Free energy of the spin-½ Heisenberg antiferromagnet in a field on the edge-decorated honeycomb lattice at T = 3

The infinite edge-decorated honeycomb lattice has sites A to E in each cell (x,y). The bonds are A–B, A–C, A–E(0,−1), B–D(−1,0), C–D, D–E and their translates, where a bare letter means cell 0. Each site has Pauli matrices σ = (X, Y, Z), and H is the sum of σᵢ·σⱼ over bonds and −4 Zᵢ over sites. Bound f = −T ln tr e^(−H/T) per site.

Bounds are rounded outwards (lower ones down, upper ones up). Gaps and their scale Δ come from the printed numbers, and Δ is rounded up.

Cover the lattice with copies of a tile of N sites. The product of their Gibbs states gives Nf ≤ −T ln tr e^(−H_tile/T) + ⟨cut bonds⟩ (Gibbs–Bogoliubov). For a lower bound, put bonds related by H's symmetries in one class, and divide each coupling in the tile by the share of its class that the tiles keep. H is then the mean of that tiling's symmetric images, and as f is concave in H, Nf is at least the scaled tile's free energy.

The tile 1 = A, 2 = B, 3 = C, 4 = D, 5 = E has these levels, with Sᶻ = ΣZᵢ/2.
total spin 1/2: the characteristic polynomial has the factor E³ + 8E² − 4E − 48, and the levels are −7.712, −2 − 2√2, −2.643, −2 + 2√2, 2.355
total spin 3/2: −1 − √5, 1 − √5, −1 + √5, 1 + √5
total spin 5/2: 4
These are without the field, which adds −8 Sᶻ.
With them unrounded, the trace is e^(16/3) + e^(5.08) + e^(4.41) + e^(3.90) + e^(3.59) + … ≈ 630.59, and the cut bonds add 0.8790, so f ≤ −3.6921. Scaling 1–2, 1–3, 3–4, 4–5 by 3/2 makes the trace e^(5.62) + e^(5.19) + e^(14/3) + e^(4.62) + e^(3.75) + … ≈ 818.6, so f ≥ −4.0246.

These are the bounds from the most compact tiles found, with times that leave out that search.
N | bonds kept | f ≥ | f ≤ | time
5 | 4 of 6 | −4.0246 | −3.6921 | 0.03 s
10 | 9 of 12 | −3.9716 | −3.7256 | 0.3 s

Now order the sites by y, then x, then letter. Give each a shield, a few earlier sites, and let h be its bonds to earlier sites plus its field. By strong subadditivity, f is at least the mean over sites of ⟨h⟩ − T[S(site and shield) − S(shield)]. Each term alone is at least −T ln λmax(R), where R is e^(−h/T) traced over the site.
A has the earlier neighbour E(0,−1), and R has eigenvalues 3.343, 6.075. Its shield then grows by D(−1,0), E(1,−1), E(−1,0), E(2,−1).
B has the earlier neighbours A, D(−1,0), and R has eigenvalues 3.004, 4.057, 5.619, 9.005.
C has the earlier neighbour A, and R has eigenvalues 3.343, 6.075. Its shield then grows by E(1,−1), E(−1,0), E(2,−1), E(−2,0).
D has the earlier neighbour C, and R has eigenvalues 3.343, 6.075. Its shield then grows by E(1,−1), E(−1,0), E(2,−1), E(−2,0).
E has the earlier neighbour D, and R has eigenvalues 3.343, 6.075. Its shield then grows by E(−1,0), E(2,−1), E(1,−1), E(−2,0).
So −(3/5) ln(6.075 × 9.005 × 6.075 × 6.075 × 6.075) gives f ≥ −5.65. The Markov entropy decomposition instead minimizes that mean over density matrices that agree wherever their images under H's symmetries overlap, with shields grown to k sites. Its gap to the best tiling's f ≤ −3.7256 is given relative to Δ = 1.78, the most that the best lower bound lets f lie below −T ln 2.
k | unknown averages | f ≥ | gap/Δ | time
1 | 9 | −3.8872 | 9.1% | 0.2 s
2 | 33 | −3.8529 | 7.2% | 0.3 s
3 | 99 | −3.8529 | 7.2% | 0.4 s
4 | 389 | −3.8526 | 7.1% | 2 s
5 | 1258 | −3.8526 | 7.1% | 9 s

These are some uncertified averages in the density matrices that attain those bounds, with a dash where none of them holds the sites.
average | k = 1 | k = 2 | k = 5
⟨XX⟩ on A, B | −0.278 | −0.249 | −0.249
⟨ZZ⟩ on A, B | 0.079 | 0.097 | 0.098
⟨Z⟩ on A | 0.377 | 0.390 | 0.390
⟨Z⟩ on B | 0.636 | 0.641 | 0.642
⟨ZZ⟩ on A, D(−1,0) | 0.194 | 0.165 | 0.164
⟨ZZ⟩ on E(0,−1), D(−1,0) | – | 0.248 | 0.248
⟨ZZ⟩ on C, E(1,−1) | – | 0.412 | 0.412
⟨ZZ⟩ on A, E(1,−1) | – | 0.249 | 0.250
⟨ZZ⟩ on E, E(−1,0) | – | 0.411 | 0.412

For comparison, the high-temperature series −T ln 2 − (49/5)T⁻¹ + 18T⁻² + (83/6)T⁻³ is no bound. It is set beside the bounds on f here.
T | k = 3 ≥ | tiles ≤ | series
12 | −9.011 | −8.972 | −9.001
6 | −5.336 | −5.263 | −5.228
3 | −3.853 | −3.725 | −2.834
3/2 | −3.362 | −3.169 | 4.526
3/4 | −3.231 | −2.976 | 51.204